⁹²Mo in the f5/2–p3/2–p1/2–g9/2 shell model with a quadrupole force, spin 0

⁹²Mo is modelled as 14 protons outside an inert ⁷⁸Ni core, in the finite basis of the orbits 0f5/2, 1p3/2, 1p1/2 and 0g9/2 at ε = 0, 1.1, 2.5 and 4 MeV. They interact only through the force −0.03 MeV·(r₁r₂/b²)² P₂(cos θ₁₂) between distinct nucleons, for oscillator orbitals of length b. Bound E, the lowest of the 454 levels with spin I = 0 and either parity.

After allowing for any numerical error, bounds are rounded outwards (lower ones down, upper ones up). Gaps come from the printed numbers.

Some diagonal elements of the interaction V, in MeV:
p3/2–p3/2, J = 0, 2: −0.121, 0.073
p3/2–p1/2, J = 1, 2: 0.121, 0.024
p3/2–g9/2, J = 3…6: −0.099, 0.045, 0.090, −0.054
p1/2–p1/2, J = 0: 0
p1/2–g9/2, J = 4, 5: 0, 0
g9/2–g9/2, J = 0, 2, 4, 6, 8: −0.220, −0.143, −0.003, 0.107, 0.040
Between J = 0 pairs in f5/2, p3/2, p1/2, g9/2, V ≈ [−0.139, −0.029, −0.145, 0; −0.029, −0.121, −0.172, 0; −0.145, −0.172, 0, 0; 0, 0, 0, −0.220].

Average over all determinants of (f5/2)⁶ (p3/2)⁴ (p1/2)² (g9/2)². Pair counts times means of the unrounded V are 15·0.0278 for f5/2–f5/2, 24·0.0060 for f5/2–p3/2, 12·0.0420 for f5/2–p1/2, 6·0.0405 for p3/2–p3/2, 8·0.0607 for p3/2–p1/2 and 1·0.0244 for g9/2–g9/2, with a mean of 0 for the other 25 pairs. With Σε = 17.4, this centroid, taken without regard to spin, is 19.22.

H is the sum over 91 pairs of V + (ε₁ + ε₂)/13, whose lowest eigenvalues are at least −0.202 (J = 0⁺), −0.084 (J = 2⁺), −0.015 (J = 2⁺), −0.006 (J = 1⁺), 0.013 (J = 0⁺), 0.015 (J = 4⁺) and 0.114 (J = 4⁺). So E ≥ 91·(−0.202) ≥ −18.39. By Yang's bound one pair state holds at most 14·10/(2·22) = 35/11 pairs, so filling the multiplets gives E ≥ (35/11)·(−0.202) + (175/11)·(−0.084) + (175/11)·(−0.015) + (105/11)·(−0.006) + (35/11)·0.013 + (315/11)·0.015 + (161/11)·0.114 ≥ −0.14.

Minimizing ⟨H⟩ over two-body density matrices that obey necessary conditions gives a lower bound. Coupled to good angular momentum, the matrix has 65 entries, with ⟨I²⟩ = 0. D, Q and G require ⟨O†O⟩ ≥ 0 for O = aa, a†a† and a†a, and T1 and T2 require ⟨O†O + OO†⟩ ≥ 0 for a†a†a† and a†a†a, in blocks labelled by the rank and parity of O. Where a row's optimum clearly violates a block not yet imposed, one is named.
conditions | blocks, largest size | E ≥ | gap | violated eigenvalue | time
D | 13, 6 | −5.6185 | 9981% | G(1⁺): −16 | 20 ms
DQ | 26, 6 | 18.9735 | 0.041% | – | 40 ms
DG | 29, 9 | 18.9735 | 0.041% | – | 50 ms
DQG | 42, 9 | 18.9735 | 0.041% | – | 70 ms
+T1 | 63, 16 | 18.9735 | 0.041% | – | 0.1 s
+T2 | 88, 50 | 18.9735 | 0.041% | – | 0.7 s
From above, seniority 0 (20 states, 10 ms) gives 18.9736 and diagonalization in the better parity sector (12,240 states, 2 s) gives 18.9736. So 18.9735 ≤ E ≤ 18.9736 MeV, with the lower bound from the DQ row, whose own certificate isn't printed. Gaps to that upper bound are shares of 0.2464 MeV, the trial state's gain below the centroid.

The orbits' occupations (uncertified), and the number of pairs in the fullest J = 0 state:
optimum | f5/2 | p3/2 | p1/2 | g9/2 | pairs
DQ | 6.00 | 4.00 | 2.00 | 2.00 | 1.00
DQG | 6.00 | 4.00 | 2.00 | 2.00 | 1.00
+T1 | 6.00 | 4.00 | 2.00 | 2.00 | 1.00
+T2 | 6.00 | 4.00 | 2.00 | 2.00 | 1.00
seniority 0 | 6.00 | 4.00 | 2.00 | 2.00 | 1.00
diagonalization | 6.00 | 4.00 | 2.00 | 2.00 | 1.00

With ⟨H⟩ ≤ 18.98 added, the last rung proves that the lowest state has, on average, 5.99 to 6.00 nucleons in f5/2, 3.99 to 4.00 in p3/2, 1.99 to 2.00 in p1/2 and 1.99 to 2.01 in g9/2.